12 repelling beads joined by 21 springs

Classical beads a to l move in a plane. Each of the springs ab, ac, aj, ak, bc, bf, bg, cd, de, di, ef, ei, el, fg, fl, gh, hi, hj, ij, jk, kl has the energy r²/2, and each of the 66 pairs of beads adds 1/r, r being their distance. Springs can cross. Enclose the lowest energy E₀.

Bounds are rounded outwards (lower ones down, upper ones up), the best c down, and energies in other dimensions up. Unless stated otherwise, gaps come from the printed bounds.

For any w > 0, 1/r ≥ m(w) − wr²/2 with m = (3/2)w^(1/3), and equality at w = 1/r³. Giving each pair a weight w leaves Σ m(w) plus a quadratic form in the positions, with the matrix Ω = L − L(w), where L is the springs' graph Laplacian and L(w) that of the weights. So Ω ⪰ 0 proves E₀ ≥ Σ m(w).

Equal weights. The degrees are 4, 4, 3, 3, 4, 4, 3, 3, 4, 4, 3, 3, and det(λ − L) = λ(λ − 4)²(λ − 6)(λ² − 7λ + 9)⁴. Its lowest nonzero root, 1.6972, must cover the eigenvalue 12w of L(w), so w = 0.1414 (rounded down) and E₀ ≥ 51.57.

Paths. There are 21, 36, 9 pairs at graph distances D = 1, 2, 3. Try w = c/D³. By Cauchy–Schwarz a pair's r² is at most D times the sum of r² along a shortest path, so it loads each spring there by c/D², shared equally among such paths. The loads, divided by c, are
cd gh kl: 1 + 4/4 + (11/6)/9 = 2.2037
ab aj bf ef ei ij: 1 + 4/4 + (13/12)/9 = 2.1204
ac ak bc bg de di el fg fl hi hj jk: 1 + 3/4 + (5/4)/9 = 1.8889
Loads up to 1 keep Ω ⪰ 0, so c ≈ 0.4538. The unrounded c gives m ≈ 1.1527, 0.5763, 0.3842 and E₀ ≥ 48.41. Testing Ω directly allows c = 0.6109, for 53.45.

Free weights. E is convex in the Gram matrix of the beads, so its minimum in 11 dimensions is easy to find, and its unrounded distances give the best w, here rounded down.
pairs | D | r | w | m | r in 2D
ab aj bf ef ei ij | 1 | 1.324 | 0.431 | 1.1331 | 1.23
ac ak bc bg de di el fg fl hi hj jk | 1 | 1.279 | 0.477 | 1.1720 | 1.00–1.81
cd gh kl | 1 | 1.450 | 0.327 | 1.0334 | 1.28
ad al bd bh ce ci ek fh fk gi gj jl | 2 | 2.119 | 0.105 | 0.7077 | 2.03–2.13
af ai be bj ej fi | 2 | 2.081 | 0.11 | 0.7187 | 0.99–2.45
ag ah bk bl cf cj df dj eg eh ik il | 2 | 2.132 | 0.103 | 0.7031 | 1.15–3.00
cg ck dh dl gl hk | 2 | 2.300 | 0.0821 | 0.6519 | 2.00–3.28
ae bi fj | 3 | 2.271 | 0.0853 | 0.6603 | 1.98
ch cl dg dk gk hl | 3 | 2.518 | 0.0626 | 0.5956 | 2.86
Ω has the diagonal 1.463, 1.463, 1.014, 1.014, 1.463, 1.463, 1.014, 1.014, 1.463, 1.463, 1.014, 1.014, and exact elimination finds only the positive pivots 1.46, 1.24, 0.401, 0.235, 1.07, 0.910, 0.02, 0.1, 0.03, 0.006, 0.009. So E₀ ≥ 54.67. Weights of 14 digits (0.01 s) give 54.69, and with the best of 150 descents in 2D,
54.69 ≤ E₀ ≤ 59.68.

Relative to the upper bound, the gap is 14% with equal weights, 19% with paths, 10% with the best c and 8.4% with free weights. The relaxed optimum spans 4 dimensions (numerically), with Σx² = 5.45, 5.45, 5.23, 5.23 along its principal axes. The trial has Σx² = 11.7, 11.7. Of the gap, from unrounded values, 0.3% is the quadratic form Ω, and the tangents lose 99.7%, led by the rows of ag (39.8%), ac (27.6%) and af (22.1%). The best energies found in 1D (80.66) and in 3D (56.31) obey the same bound.